Consistent marginals for the spin-(1, ½) XXZ chain with single-ion anisotropy and rhombic anisotropy

Each cell n ∈ ℤ has spins aₙ and bₙ of lengths 1 and ½ (ħ = 1), and

H = Σₙ [aˣₙbˣₙ + aʸₙbʸₙ + bˣₙaˣₙ₊₁ + bʸₙaʸₙ₊₁ + 0.5 (aᶻₙbᶻₙ + bᶻₙaᶻₙ₊₁) − (aᶻₙ)² − 0.5 [(aˣₙ)² − (aʸₙ)²]].

Bound the ground-state energy per cell, e, by requiring a cluster's density matrix to look translation invariant.

Gaps and percentages come from the printed, rounded numbers, unless stated otherwise.

On the consecutive sites b₁, a₂, b₂, a₃, b₃, a₄, b₄ (written b₁…b₄), sharing each term equally among its copies gives

K = (1/3) (aˣ₂bˣ₂ + aʸ₂bʸ₂ + aˣ₃bˣ₃ + aʸ₃bʸ₃ + aˣ₄bˣ₄ + aʸ₄bʸ₄ + bˣ₁aˣ₂ + bʸ₁aʸ₂ + bˣ₂aˣ₃ + bʸ₂aʸ₃ + bˣ₃aˣ₄ + bʸ₃aʸ₄) + (1/6) (aᶻ₂bᶻ₂ + aᶻ₃bᶻ₃ + aᶻ₄bᶻ₄ + bᶻ₁aᶻ₂ + bᶻ₂aᶻ₃ + bᶻ₃aᶻ₄) − (1/3) [(aᶻ₂)² + (aᶻ₃)² + (aᶻ₄)²] − (1/6) [(aˣ₂)² − (aʸ₂)² + (aˣ₃)² − (aʸ₃)² + (aˣ₄)² − (aʸ₄)²],

whose translates add up to H. The sectors of K begin at −2.2607 for even parity of the number of steps down from all spins up and −2.202 for odd. So e ≥ −2.2607 (bounds are verified and rounded outwards). Averaged over translations, the true state has the same reduced density matrix (marginal) on b₁…b₃ and b₂…b₄, and minimizing ⟨K⟩ under that condition raises the bound to −2.2109. To see what matters, each row below requires one more operator to have the same mean on all its copies in the cluster. Each was picked for its gain and simplicity, from up to 13 tried at that step.

operator | copies' means in the previous optimal density matrix | e ≥ | part of the full gain so far | lost if only this row is dropped (from unrounded values)
bᶻₙ(aᶻₙ₊₁)²bᶻₙ₊₁ | 0.14, 0.04, 0.14 | −2.2422 | 37% | 0.3%
aˣₙbˣₙ + aʸₙbʸₙ | −0.44, −0.43, −0.53 | −2.2367 | 48% | 11%
bˣₙaˣₙ₊₁ + bʸₙaʸₙ₊₁ | −0.54, −0.44, −0.40 | −2.2203 | 81% | 14%
(aᶻₙ)² | 0.822, 0.803, 0.822 | −2.2183 | 85% | 8%
aᶻₙbᶻₙ | −0.201, −0.216, −0.239 | −2.2168 | 88% | 8%
(aˣₙ)² − (aʸₙ)² | 0.606, 0.591, 0.636 | −2.2144 | 93% | 5%

The multipliers of these conditions add terms that cancel between translates. Rounded, they give the certificate

K′ = 0.35 (aˣ₂bˣ₂ + aʸ₂bʸ₂) + 0.6 (aˣ₃bˣ₃ + aʸ₃bʸ₃) + 0.05 (aˣ₄bˣ₄ + aʸ₄bʸ₄) + 0.1 (bˣ₁aˣ₂ + bʸ₁aʸ₂) + 0.6 (bˣ₂aˣ₃ + bʸ₂aʸ₃) + 0.3 (bˣ₃aˣ₄ + bʸ₃aʸ₄) + 0.35 aᶻ₂bᶻ₂ + 0.15 aᶻ₃bᶻ₃ + 0.15 bᶻ₁aᶻ₂ + 0.2 bᶻ₂aᶻ₃ + 0.15 bᶻ₃aᶻ₄ − 0.05 (aᶻ₂)² − 0.75 (aᶻ₃)² − 0.2 (aᶻ₄)² − 0.2 [(aˣ₂)² − (aʸ₂)²] − 0.25 [(aˣ₃)² − (aʸ₃)²] − 0.05 [(aˣ₄)² − (aʸ₄)²] + 0.1 bᶻ₁(aᶻ₂)²bᶻ₂ − 0.05 bᶻ₂(aᶻ₃)²bᶻ₃ − 0.05 bᶻ₃(aᶻ₄)²bᶻ₄.

The sectors of K′ begin at −2.2154 for even parity and −2.203 for odd. So e ≥ −2.2154. The last row's −2.2144 uses the multipliers before rounding, and the full −2.2109 uses all the conditions, in separate certificates.

Matrix-product states of bond dimension χ give e ≤ −2.177 (χ = 2), −2.190 (χ = 4) and −2.191 (χ = 8 to 32). The best product state found has −2.000, so the correlation energy is about 0.191. The table's three lower bounds impose no condition, equal means for the terms of H, and equal marginals. The gap from the third to −2.191 is given relative to the correlation energy.

best cluster tried of each length | states | no condition | terms of H | marginals | gap | time
a₁b₁a₂ | 18 | −2.272 | −2.272 | −2.272 | 42% | 0.02 s
a₁…b₂ | 36 | −2.424 | −2.272 | −2.272 | 42% | 0.03 s
b₁…b₃ | 72 | −2.260 | −2.229 | −2.229 | 20% | 0.05 s
a₁…b₃ | 216 | −2.278 | −2.2142 | −2.212 | 11% | 0.4 s
b₁…b₄ | 432 | −2.2607 | −2.214 | −2.2109 | 10% | 3 s

Hence −2.2109 ≤ e ≤ −2.191. The lower bound comes from the marginals on b₁…b₄, by a separate certificate that is not printed. On b₁…b₄, operators outside H close 13% of the gap left at −2.214.

uncertified mean | optimum on 7 spins | trial state
aˣₙbˣₙ + aʸₙbʸₙ | −0.438 | −0.442
bˣₙaˣₙ₊₁ + bʸₙaʸₙ₊₁ | −0.438 | −0.442
aᶻₙbᶻₙ | −0.209 | −0.185
bᶻₙaᶻₙ₊₁ | −0.209 | −0.185
(aᶻₙ)² | 0.813 | 0.804
(aˣₙ)² − (aʸₙ)² | 0.623 | 0.634
bᶻₙ(aᶻₙ₊₁)²bᶻₙ₊₁ | 0.086 | 0.057

The optimum has entropy 0.15 bits on b₁…b₄ but 1.40 on b₁…b₃, a drop that no translation-invariant state can have.

With coefficient g on O = (aˣₙ)² − (aʸₙ)², equal marginals within a₁…b₃ and freshly optimized trial states with χ ≤ 16 give:

g | e ≥ | e ≤ | product state | gap | ⟨O⟩ at the optimum | in the trial state
−0.25 | −2.068 | −2.044 | −1.804 | 10% | 0.526 | 0.528
−0.5 | −2.212 | −2.191 | −2.000 | 11% | 0.622 | 0.634
−0.75 | −2.377 | −2.359 | −2.204 | 12% | 0.692 | 0.705
−1 | −2.557 | −2.542 | −2.414 | 12% | 0.747 | 0.759
−1.5 | −2.9509 | −2.9417 | −2.8508 | 10% | 0.825 | 0.833